An acceptor in a spherical valence band

The Luttinger parameters are γ₁ = 1 and γ₂ = γ₃ = 0.1. With spin-3/2 matrices J, in effective atomic units, H = 0.625p² − 0.1(p·J)² − 1/r. Enclose E, the lowest level with total angular momentum F = 7/2 and even parity, in the 3D continuum.

Bounds are rounded outwards (lower ones down, upper ones up), and each ε up to which W ≥ 0 is proved is rounded down. Gaps and percentages come from the printed numbers.

The bands' inverse masses are 0.8 and 1.2. The kinetic energy is ½p·Gp for a 12×12 matrix G, whose symmetric choice has eigenvalues 0.6 (×4), 1.1 (×6) and 1.5 (×2). The momenta commute, so 0.2iε_abc J_c can be added to G_ab for free, which makes them 0.8 (×10) and 2 (×2).

The kinetic energy is at least 0.4p², and the sector's lowest Coulomb level has n = 3, so E ≥ −1/(2·0.8·3²) ≥ −0.06945. From above, the trial function r² e^(−λr) with nℓ = 3d has ⟨H⟩ = (37/70)λ² − (1/3)λ, and λ = 0.32 gives E ≤ −0.05254.

To prove E ≥ ε, show that H − ε has no negative eigenvalue. For a share t of the kinetic energy, write H − ε = [t(p² + λ²)/2 − 1/r] + W. The bracket is diagonal in the Sturmians, which are Coulomb functions with the common exponent λ and ⟨1/r⟩ = 1. Its entries are tλn − 1, with n = radial nodes + ℓ + 1, so only the first few are negative. W is a sum of squares ‖Xψ‖². Projecting each Xψ on a few Sturmians can only lower it, and leaves a finite matrix (Bazley–Fox).

Take t = 0.79, λ = 0.38 and ε = −0.05704, so that W = ½p·(G − 0.79)p + 0.000002. Drop the last term, which is positive. Let c₁ to c₈ be ψ's coefficients on (nℓ) = 3d, 4d, 5d, 5g, 6d, 6g, 7d, 7g. The bracket is nonnegative on all others, and on these it gives
  −0.0994c₁² + 0.2008c₂² + 0.501c₃² + 0.501c₄² + 0.8012c₅² + 0.8012c₆² + 1.1014c₇² + 1.1014c₈².
Projected on n ≤ 6, the term in p·(G − t)p adds
  0.1510(c₁ + 0.3846c₂ − 0.06321c₃ + 0.9208c₄ − 0.1239c₅ + 0.3494c₆ − 0.06194c₇ + 0.1366c₈)²
  + 0.1674(c₂ + 0.4030c₃ − 0.04819c₄ − 0.3221c₅ + 0.9086c₆ − 0.1610c₇ + 0.3551c₈)²
  + 0.1531(c₃ − 0.1196c₄ + 0.01302c₅ − 0.002411c₆ − 0.3996c₇ + 0.8811c₈)²
  + 0.01414(c₄ + 0.2080c₆ − 0.04613c₈)²
  + 0.004855(c₅ − 0.1852c₆ + (2/3)c₇ − 0.4344c₈)²
  + 0.01055(c₆ + (√22/11)c₈)²
  + 0.001900(c₇)²
  + 0.008372(c₈)².
The sum has the diagonal 0.0516, 0.391, 0.682, 0.646, 0.826, 0.969, 1.13, 1.26. Eliminating c₈ down to c₁ gives the pivots 1.26, 1.13, 0.965, 0.822, 0.644, 0.654, 0.348, 0.015. With no negative pivots, E ≥ −0.05704.

Now every square is projected on n ≤ N + 1. The upper bound is Rayleigh–Ritz's on n ≤ N, with its own λ, and both are checked in interval arithmetic.
N | functions | λ | t | lower | upper | gap/binding | seconds, given λ
3 | 1 | 0.4 | 0.7 | −0.05636 | −0.0524 | 0.071 | 0.03
4 | 2 | 0.35 | 0.798 | −0.05580 | −0.0525 | 0.060 | 0.03
5 | 4 | 0.45 | 0.54 | −0.055490 | −0.055399 | 0.0016 | 0.04
7 | 8 | 0.5 | 0.44 | −0.0554344 | −0.0554277 | 1.2e-4 | 0.04
9 | 12 | 0.6 | 0.3 | −0.05543014 | −0.05542903 | 2.0e-5 | 0.04
12 | 18 | 0.6 | 0.3 | −0.05542930 | −0.055429174 | 2.3e-6 | 0.04
16 | 26 | 0.6 | 0.3 | −0.055429205 | −0.055429190 | 2.7e-7 | 0.04
The binding energy obeys 0.055429190 ≤ −E ≤ 0.055429205, and relative gaps use its lower end. The earlier lower bounds fall short of the best upper one by 25% (heaviest mass) and 2.9% (the worked projection).

At N = 9 and λ = 0.6, a small t leaves more Sturmians with tλn < 1, and a large t makes W ≥ 0 fail sooner:
t | 1/(tλ) | W ≥ 0 is proved up to ε = | lower
0.03 | 55.6 | −0.00540 | none found
0.07 | 23.8 | −0.01260 | none found
0.2 | 8.33 | −0.03600 | −0.0554311
0.3 | 5.56 | −0.05400 | −0.05543014
0.54 | 3.09 | −0.09720 | −0.0973

The best Ritz function's moments (uncertified), with the first trial's in brackets, are ⟨1/r⟩ ≈ 0.111 (0.107), ⟨r⟩ ≈ 10.6 (10.9) and ⟨p²⟩ ≈ 0.117 (0.102). The weights of ℓ = 2 and 4 are 0.9426 and 0.0574.

Other levels, bounded the same way:
sector | level | lower | upper | level − E ≥ | ≤
F = 3/2, even | 1 | −0.518721 | −0.518710 | −0.463292 | −0.463280
F = 3/2, odd | 1 | −0.151201 | −0.151198 | −0.095772 | −0.095768
F = 5/2, odd | 1 | −0.125687 | −0.125683 | −0.070258 | −0.070253

Varying a factor on γ₂ and γ₃:
factor | binding at least | at most
0.3 | 0.054869 | 0.054873
0.6 | 0.054724 | 0.054729
0.9 | 0.055151 | 0.055152
1 | 0.055429 | 0.055430
So the binding energy isn't monotonic in it.